Kambe's coupling scheme for a Heisenberg magnet on a graph of five sites and eight bonds

Site i has spin sᵢ and spin vector Sᵢ (ħ = 1). Find the lowest eigenvalue E₀, and the fields h at which the magnetization jumps when −hΣᵢ Sᵢᶻ is added, for
  (a) H = 4S₁·S₂ + S₁·S₄ + S₁·S₅ + S₂·S₄ + S₂·S₅ + S₃·S₄ + S₃·S₅ + S₄·S₅, with spin 1 on sites 1 and 2; 1/2 on sites 3, 4 and 5
  (b) H = 5S₁·S₂ + 2S₁·S₄ + 2S₁·S₅ + 2S₂·S₄ + 2S₂·S₅ + 2S₃·S₄ + 2S₃·S₅ + 6S₄·S₅, with all spins 3/2
  (c) H = S₁·S₂ + S₁·S₄ + S₁·S₅ + S₂·S₄ + S₂·S₅ + S₃·S₄ + S₃·S₅ + 2S₄·S₅, with all spins 1/2
  (d) H = 5S₁·S₂ + 3S₁·S₄ + 3S₁·S₅ + 3S₂·S₄ + 3S₂·S₅ + 3S₃·S₄ + 3S₃·S₅ − S₄·S₅, with spin 1/2 on sites 1 and 2; 1 on sites 3, 4 and 5

(a) Let A = S₁ + S₂, B = A + S₃, C = S₄ + S₅, S = B + C. Then
  H = 4S₁·S₂ + S₄·S₅ + B·C = 2A² − (1/2)B² + (1/2)S² − 35/4.
These squares commute, a group of spin p has the square p(p + 1), and only the triangle rule ties their spins. For each spin of each group, keep the least sum of the terms within it, with the spins of its two parts that reach it:
  For A, spin 0 gives 0; 1 gives 4; 2 gives 12
  For B, spin 1/2 from (0, 1/2) gives −3/8; 3/2 from (1, 1/2) gives 4 − 15/8 = 17/8; 5/2 from (2, 1/2) gives 12 − 35/8 = 61/8
  For C, spin 0 gives 0; 1 gives 0
  For S, spin 1/2 from (1/2, 0) gives −3/8 + 3/8 = 0; 3/2 from (1/2, 1) gives −3/8 + 15/8 = 3/2; 5/2 from (3/2, 1) gives 17/8 + 35/8 = 13/2; 7/2 from (5/2, 1) gives 61/8 + 63/8 = 31/2

So E₀ = −35/4, at total spin 1/2. Minimizing each square separately would give −51/4, 46% too low. The slopes of the lower convex hull of the last line are the fields: the magnetization jumps to 3/2 at h = 3/2, to 5/2 at h = 5 and to 7/2 at h = 9.

(b) With the same groups,
  H = 5S₁·S₂ + 6S₄·S₅ + 2B·C = (5/2)A² − B² + 2C² + S² − 165/4.
The least partial sums are
  For A, spin 0 gives 0; 1 gives 5; 2 gives 15; 3 gives 30
  For B, spin 1/2 from (1, 3/2) gives 5 − 3/4 = 17/4; 3/2 from (0, 3/2) gives −15/4; 5/2 from (1, 3/2) gives 5 − 35/4 = −15/4; 7/2 from (2, 3/2) gives 15 − 63/4 = −3/4; 9/2 from (3, 3/2) gives 30 − 99/4 = 21/4
  For C, spin 0 gives 0; 1 gives 4; 2 gives 12; 3 gives 24
  For S, spin 1/2 from (3/2, 1) gives −15/4 + 4 + 3/4 = 1; 3/2 from (3/2, 0) gives −15/4 + 15/4 = 0; 5/2 from (5/2, 0) gives −15/4 + 35/4 = 5; 7/2 from (7/2, 0) gives −3/4 + 63/4 = 15; 9/2 from (7/2, 1) gives −3/4 + 4 + 99/4 = 28; 11/2 from (9/2, 1) gives 21/4 + 4 + 143/4 = 45; 13/2 from (9/2, 2) gives 21/4 + 12 + 195/4 = 66; 15/2 from (9/2, 3) gives 21/4 + 24 + 255/4 = 93

So E₀ = −165/4, at total spin 3/2. Minimizing each square separately would give −261/4, 58% too low. The magnetization jumps to 5/2 at h = 5, to 7/2 at h = 10, to 9/2 at h = 13, to 11/2 at h = 17, to 13/2 at h = 21 and to 15/2 at h = 27.

(c) With the same groups,
  H = S₁·S₂ + 2S₄·S₅ + B·C = (1/2)A² − (1/2)B² + (1/2)C² + (1/2)S² − 9/4.
The least partial sums are
  For A, spin 0 gives 0; 1 gives 1
  For B, spin 1/2 from (0, 1/2) gives −3/8; 3/2 from (1, 1/2) gives 1 − 15/8 = −7/8
  For C, spin 0 gives 0; 1 gives 1
  For S, spin 1/2 from (1/2, 0) gives −3/8 + 3/8 = 0; 3/2 from (3/2, 0) gives −7/8 + 15/8 = 1; 5/2 from (3/2, 1) gives −7/8 + 1 + 35/8 = 9/2

So E₀ = −9/4, at total spin 1/2. Minimizing each square separately would give −15/4, 67% too low. The magnetization jumps to 3/2 at h = 1 and to 5/2 at h = 7/2.

(d) With the same groups,
  H = 5S₁·S₂ − S₄·S₅ + 3B·C = (5/2)A² − (3/2)B² − 2C² + (3/2)S² − 7/4.
The least partial sums are
  For A, spin 0 gives 0; 1 gives 5
  For B, spin 0 from (1, 1) gives 5; 1 from (0, 1) gives −3; 2 from (1, 1) gives 5 − 9 = −4
  For C, spin 0 gives 0; 1 gives −4; 2 gives −12
  For S, spin 0 from (2, 2) gives −4 − 12 = −16; 1 from (2, 2) gives −4 − 12 + 3 = −13; 2 from (2, 2) gives −4 − 12 + 9 = −7; 3 from (2, 2) gives −4 − 12 + 18 = 2; 4 from (2, 2) gives −4 − 12 + 30 = 14

So E₀ = −16 − 7/4 = −71/4, at total spin 0. Minimizing each square separately would give −91/4, 28% too low. The magnetization jumps to 1 at h = 3, to 2 at h = 6, to 3 at h = 9 and to 4 at h = 12.